Conserved strings in a compass model on a tetrahedron

Each site has a spin ½ with Pauli matrices X, Y, Z, and a string is a product of these. Find the lowest eigenvalue E₀, and the next, of
  (a) H = −Z₁Z₂ − 2X₁X₃ − 2Y₁Y₄ − 2Y₂Y₃ − 2X₂X₄ − Z₃Z₄
  (b) H = 2X₁X₂ + Y₁Y₃ + 2Z₁Z₄ + 2Z₂Z₃ + 4Y₂Y₄ + 2X₃X₄
  (c) H = 2Y₁Y₂ + 2X₁X₃ + 2Z₁Z₄ + Z₂Z₃ + 2X₂X₄ + 2Y₃Y₄

Lower bounds are rounded down. Percentages come from the rounded numbers as printed.

(a) A sum Σ aP of mutually anticommuting strings squares to Σ a², so it is at least −√(Σ a²). Splitting the terms into such groups,
  −Z₁Z₂ − 2X₁X₃ − 2Y₂Y₃ ≥ −√(1 + 4 + 4) = −3
  −2X₂X₄ − Z₃Z₄ − 2Y₁Y₄ ≥ −√(4 + 1 + 4) = −3
and E₀ ≥ −6.

The independent strings q₁ = X₁X₂X₃X₄ and q₂ = Z₁Z₂Z₃Z₄ commute with each other and with every term, so each can be set to ±1. Since Z₃Z₄ = q₂·Z₁Z₂, X₂X₄ = q₁·X₁X₃, Y₂Y₃ = q₁q₂·Y₁Y₄,
  H = (−1 − q₂)Z₁Z₂ + (−2 − 2q₁)X₁X₃ + (−2 − 2q₁q₂)Y₁Y₄.
Here Z₁Z₂, X₁X₃ and Y₁Y₄ anticommute. In a sector their sum is traceless, and gives a square root with either sign.

Each row is a sector. Its lowest level is the constant, if any, minus the length of each vector of coefficients.
q₁ q₂ | coefficients of Z₁Z₂, X₁X₃, Y₁Y₄ | lowest level
+ + | (−2, −4, −4) | −6
+ − | (0, −4, 0) | −4
− + | (−2, 0, 0) | −2
− − | (0, 0, −4) | −4

Each choice of the q's and of the roots' signs holds two states. So E₀ = −6, with two states. The next level is −4, and the gap is 2. The first bound was already exact.

(b) Grouping the terms,
  2X₁X₂ + 2Z₂Z₃ + Y₁Y₃ ≥ −√(4 + 4 + 1) = −3
  2X₃X₄ + 2Z₁Z₄ + 4Y₂Y₄ ≥ −√(4 + 4 + 16) = −2√6
and E₀ ≥ −3 − 2√6 ≥ −7.8990.

Since X₃X₄ = q₁·X₁X₂, Y₂Y₄ = q₁q₂·Y₁Y₃, Z₂Z₃ = q₂·Z₁Z₄,
  H = (2 + 2q₁)X₁X₂ + (1 + 4q₁q₂)Y₁Y₃ + (2 + 2q₂)Z₁Z₄.
Here X₁X₂, Y₁Y₃ and Z₁Z₄ anticommute. In a sector their sum is traceless, and gives a square root with either sign.

q₁ q₂ | coefficients of X₁X₂, Y₁Y₃, Z₁Z₄ | lowest level
+ + | (4, 5, 4) | −√57 ≈ −7.550
+ − | (4, −3, 0) | −5
− + | (0, −3, 4) | −5
− − | (0, 5, 0) | −5

Each choice of the q's and of the roots' signs holds two states. So E₀ = −√57 ≈ −7.5498, with two states. The next level is −5, and the gap is −5 + √57 ≈ 2.5498. The first bound was 4.6% too low.

(c) Grouping the terms,
  2Y₁Y₂ + 2X₁X₃ + Z₂Z₃ ≥ −√(4 + 4 + 1) = −3
  2X₂X₄ + 2Z₁Z₄ + 2Y₃Y₄ ≥ −√(4 + 4 + 4) = −2√3
and E₀ ≥ −3 − 2√3 ≥ −6.4642.

Since Y₃Y₄ = q₁q₂·Y₁Y₂, X₂X₄ = q₁·X₁X₃, Z₂Z₃ = q₂·Z₁Z₄,
  H = (2 + 2q₁q₂)Y₁Y₂ + (2 + 2q₁)X₁X₃ + (2 + q₂)Z₁Z₄.
Here Y₁Y₂, X₁X₃ and Z₁Z₄ anticommute. In a sector their sum is traceless, and gives a square root with either sign.

q₁ q₂ | coefficients of Y₁Y₂, X₁X₃, Z₁Z₄ | lowest level
+ + | (4, 4, 3) | −√41 ≈ −6.403
+ − | (0, 4, 1) | −√17 ≈ −4.123
− + | (0, 0, 3) | −3
− − | (4, 0, 1) | −√17 ≈ −4.123

Each choice of the q's and of the roots' signs holds two states. So E₀ = −√41 ≈ −6.4031, with two states. The next level is −√17, and the gap is −√17 + √41 ≈ 2.2800. The first bound was 0.95% too low.